Rydberg blockade on a king's graph with vacancies (29 atoms), at detuning Δ = 6

29 atoms sit on a square grid of spacing 1 (dots are empty):
  1  .  2  .  3  4
  5  6  7  8  .  9
 10  .  . 11  . 12
 13 14 15 16 17 18
 19 20 21 22  . 23
 24 25 26 27 28 29
A radius of 1.6 blockades 63 pairs. No such pair may be doubly excited. In units of half the Rabi frequency, H = −Σ σˣᵢ − Δk on the allowed configurations, where k counts excited atoms and Δ = 6. Bound the lowest energy E₀.

Bounds, including those on Hψ/ψ, ⟨k⟩ and the cliques' levels, are rounded outwards (lower ones down, upper ones up). Widths come from the printed bounds.

Keeping the blockade only inside the cliques {1,5,6}, {2,7,8}, {3,4,9}, {10,13,14}, {11,15,16}, {12,17,18}, {19,20,24,25}, {21,22,26,27}, {23,28,29} enlarges the space, which can only lower the energy. Each clique is then a superatom whose drive grows as √size, with lowest level −(6 + √(36 + 4×4))/2 > −6.606 and −(6 + √(36 + 4×3))/2 > −6.465, so E₀ ≥ −2×6.606 − 7×6.465 = −58.467.

Off-diagonal elements are ≤ 0, so E₀ ≥ min Hψ/ψ for any ψ > 0 (Barta). The N(k) configurations with k excitations leave at most F(k) atoms free to be excited. Take ψ = 1.65ᵏ. Then Hψ/ψ (last column) is lowest for an excited set that leaves the most free:
k | N | such a set | its free atoms | F | −k/1.65 − 6k − 1.65F ≥
0 | 1 | {} | {1…29} | 29 | −47.85
1 | 29 | {1} | {2,3,4,7…29} | 26 | −49.51
2 | 343 | {1,2} | {3,4,9…29} | 23 | −51.17
3 | 2163 | {1,2,3} | {10…29} | 20 | −52.82
4 | 7968 | {1,2,3,10} | {11,12,15…29} | 17 | −54.48
5 | 17,659 | {1,2,3,10,12} | {11,15,16,19…29} | 14 | −56.14
6 | 23,387 | {1,2,3,10,11,12} | {19…29} | 11 | −57.79
7 | 17,774 | {1,2,3,10,11,12,23} | {19,20,21,22,24,25,26,27} | 8 | −59.45
8 | 7041 | {1,2,3,10,11,12,19,23} | {21,22,26,27} | 4 | −59.45
9 | 1113 | {1,2,3,10,11,12,19,21,23} | {} | 0 | −59.46
So this ψ gives E₀ ≥ −59.46. From above, ψ = 4.1ᵏ weights the rows by N×16.81ᵏ, mostly k = 7 (3.9%), k = 8 (26.2%) and k = 9 (69.6%). The unrounded weights give ⟨k⟩ ≥ 8.649, so E₀ ≤ −(6 + 2/4.1)⟨k⟩ ≤ −56.11.

Now let ψ be any function of k. Barta gives E₀ ≥ −59.39 if every ratio r(k) = ψ(k+1)/ψ(k) has F(k)r(k) ≤ 59.39 − 6k − k/r(k−1). Rounding each down:
  r(0) = 59.39/29 → 2.0479
  r(1) = (59.39 − 6 − 1/2.0479)/26 → 2.0346
  r(2) = (59.39 − 12 − 2/2.0346)/23 → 2.0176
  r(3) = (59.39 − 18 − 3/2.0176)/20 → 1.9951
  r(4) = (59.39 − 24 − 4/1.9951)/17 → 1.9638
  r(5) = (59.39 − 30 − 5/1.9638)/14 → 1.9174
  r(6) = (59.39 − 36 − 6/1.9174)/11 → 1.8418
  r(7) = (59.39 − 42 − 7/1.8418)/8 → 1.6986
  r(8) = (59.39 − 48 − 8/1.6986)/4 → 1.67
and finally 59.39 − 54 − 9/1.67 ≈ 0.00078 ≥ 0. This is a tridiagonal eigenproblem with squared off-diagonals (k+1)F(k) = 29, 52, 69, 80, 85, 84, 77, 64, 36. Rayleigh's upper bound replaces F(k) by its mean (k+1)N(k+1)/N(k), giving 29, 2²×343/29 ≈ 47.3, 3²×2163/343 ≈ 56.8, 4²×7968/2163 ≈ 58.9, 5²×17659/7968 ≈ 55.4, 6²×23387/17659 ≈ 47.7, 7²×17774/23387 ≈ 37.2, 8²×7041/17774 ≈ 25.4, 9²×1113/7041 ≈ 12.8.

Barta's and Rayleigh's bounds, each optimized separately, with parameters counted after symmetry and widths relative to the 2.9591 that driving provably gains below −54:
  ψ(k), from the two tridiagonal eigenvalues (9 parameters): [−59.3895, −56.1250], 110%
  a factor per excited atom (29 parameters, 1 s): [−58.4376, −56.7684], 56%
  × a function of k (37 parameters, 4 s): [−58.4176, −56.7691], 56%
  × a factor per free atom (62 parameters, 25 s): [−57.2196, −56.9400], 9.4%
  eigenvector (all 77,478 configurations, 2 s): [−56.9592, −56.9591]

Eigenvectors also give E₀ ≥ −54.8252 at Δ = 5.75 and −59.1012 at 6.25. By concavity in Δ, the ground state's ⟨k⟩ lies between 4(56.9591 − 54.8252) = 8.5356 and 4(59.1012 − 56.9591) = 8.5684. So a measurement finds one of the 1113 maximum independent sets with probability ≥ ⟨k⟩ − 8 ≥ 0.5356 (numerically 0.63).